Moment bounds for two spin-1 ions joined by two ligands at 90°

The cluster has eight orbitals and 12 electrons, with model parameters in eV:
- ions A and B: orbitals d₁ and d₂ at ε = −4.4; U = 4, J = 0.8
- ligands L and M: orbitals x and y at ε = −6; U = 3, J = 0.6
Each atom has Σ εᵢnᵢ + U Σ nᵢ↑nᵢ↓, plus Kanamori's (U − 5J/2)nᵢnⱼ − 2J Sᵢ·Sⱼ + J(c†ᵢ↑c†ᵢ↓cⱼ↓cⱼ↑ + h.c.) for each pair of its orbitals. The hopping −t Σσ (c†ᵢσ cⱼσ + h.c.) has t = 0.85 for A(d₁)–L(x), A(d₁)–L(y), B(d₁)–L(y), A(d₁)–M(x), A(d₁)–M(y) and B(d₁)–M(y); t = −0.85 for B(d₁)–L(x) and B(d₁)–M(x).

E(S) is this finite model's lowest energy with total spin S, measured from −38.4 eV, the rounded minimum without hopping. Do high-degree operators on single atoms or bilinears between atoms give the better lower bound?

Bounds are rounded outwards (lower ones down, upper ones up). Gaps and percentages come from the printed numbers, and those marked ≤ are rounded up.

Writing n(s) for n electrons with spin s, the interacting atoms have these lowest energies at and near their fillings:
- A and B: 1(1/2) at −4.4; 2(0) at −5.6; 2(1) at −7.2; 3(1/2) at −5.2
- L and M: 2(0) at −9.6; 2(1) at −10.8; 3(1/2) at −12; 4(0) at −12

Without hopping, a lowest state has 2(1) on A, 4(0) on L, 4(0) on M and 2(1) on B, at −7.2 − 12 − 12 − 7.2. With it, numerical eigenvectors give E(0) ≤ −1.89817, E(1) ≤ −1.90365 and E(2) ≤ −1.91428. For certified lower bounds we minimize ⟨H⟩ over symmetric moments that make ⟨X†Y⟩ positive semidefinite for X and Y in one list for the whole cluster, in a state annihilated by Σnᵢ − 12, by the total Sᶻ − S and S⁺, and by operators that lead to an impossible sector. The list always has 1, c, c† and the bilinears within each atom.

One route adds the bilinears between atoms, which gives the D, Q and G conditions. The other makes each interacting atom's density matrix positive, and adds the spin-½ parts of its cubic operators c†cc and quintic ones c†c†ccc, with adjoints, in which just one orbital, a hopping one, appears an odd number of times. For example, with A's orbitals numbered in order, the commutator of c₁↑ with that atom's energy is −4.4c₁↑ + 4n₁↓c₁↑ + 1.6n₂↑c₁↑ + 2.4n₂↓c₁↑ − 0.8S⁻₂c₁↓ + 0.8c†₁↓c₂↓c₂↑. Spin dressing adds Sᶻc↑ + S⁻c↓, with an ion's spin and another atom's hopping electron.

constraints | moments for each S | seconds | E(0) ≥ | E(1) ≥ | E(2) ≥ | gap/|E(1)|
atomic density matrices | 111, 225, 225 | 0.3 | −2.891 | −2.809 | −1.9447 | 48%
those + cubic | 283, 569, 569 | 2.0 | −2.313 | −2.220 | −1.91503 | 17%
those + cubic + quintic | 679, 1361, 1361 | 13 | −2.245 | −2.165 | −1.91503 | 14%
DQG | 289, 696, 696 | 2.6 | −1.9063 | −1.90424 | −1.91429 | 0.031%
DQG + atomic density matrices | 299, 713, 713 | 6.8 | −1.9063 | −1.90424 | −1.91429 | 0.031%
both routes | 811, 1737, 1737 | 42 | −1.9063 | −1.90419 | −1.91429 | 0.028%
both + spin dressing | 998, 2137, 2137 | 68 | −1.9018 | −1.90419 | −1.91429 | 0.028%

For the triplet, which hopping takes down to −1.90 eV, the atomic route leaves 443 times the gap that DQG does. The trial states put the triplet 10.63 meV above the quintet, and the table proves at least 10.09 meV. These are some uncertified optimal moments for S = 1, each rounded on its own, where a hop is Σσ (c†c + h.c.).

mean of | first row | with cubic | DQG | last row | trial state, symmetrized
electrons in A(d₁) | 1.000 | 1.155 | 1.232 | 1.232 | 1.232
electrons in A(d₂) | 1.500 | 1.182 | 1.001 | 1.001 | 1.000
electrons in L(x) | 1.751 | 1.832 | 1.884 | 1.884 | 1.884
electrons in L(y) | 1.749 | 1.832 | 1.884 | 1.884 | 1.884
electrons in B(d₁) | 1.000 | 1.155 | 1.232 | 1.232 | 1.232
electrons in B(d₂) | 1.500 | 1.182 | 1.001 | 1.001 | 1.000
spin squared on A | 1.375 | 1.571 | 1.709 | 1.709 | 1.710
spin squared on B | 1.375 | 1.571 | 1.709 | 1.709 | 1.710
hop A(d₁)–L(x) | 0.705 | 0.531 | 0.421 | 0.421 | 0.421
hop A(d₁)–L(y) | 0.709 | 0.531 | 0.421 | 0.421 | 0.421
hop L(x)–B(d₁) | −0.705 | −0.531 | −0.421 | −0.421 | −0.421
hop L(y)–B(d₁) | 0.709 | 0.531 | 0.421 | 0.421 | 0.421
spin product of A and B | −0.367 | −0.435 | −0.788 | −0.788 | −0.788

Scaling every hopping changes the comparison as follows.

S | factor | E(S) ≤ | with cubic | gap | DQG | gap
0 | 0.25 | −0.17204 | −0.1780 | 3.5% | −0.17218 | 0.081%
0 | 0.5 | −0.6148 | −0.6814 | 11% | −0.6164 | 0.26%
0 | 2 | −7.3892 | −7.537 | 2.0% | −7.4009 | 0.16%
0 | 4 | −20.4835 | −20.588 | 0.51% | −20.4905 | 0.034%
1 | 0.25 | −0.17216 | −0.1763 | 2.4% | −0.17217 | ≤0.01%
1 | 0.5 | −0.61599 | −0.6610 | 7.3% | −0.61606 | ≤0.02%
1 | 2 | −6.2530 | −6.525 | 4.3% | −6.2598 | 0.11%
1 | 4 | −16.1171 | −16.257 | 0.87% | −16.1218 | 0.029%
2 | 0.25 | −0.17239 | −0.17241 | ≤0.02% | −0.17240 | ≤0.01%
2 | 0.5 | −0.61817 | −0.61829 | 0.019% | −0.61818 | ≤0.01%
2 | 2 | −5.01921 | −5.0207 | 0.030% | −5.01922 | ≤0.01%
2 | 4 | −11.64362 | −11.6455 | 0.016% | −11.64363 | ≤0.01%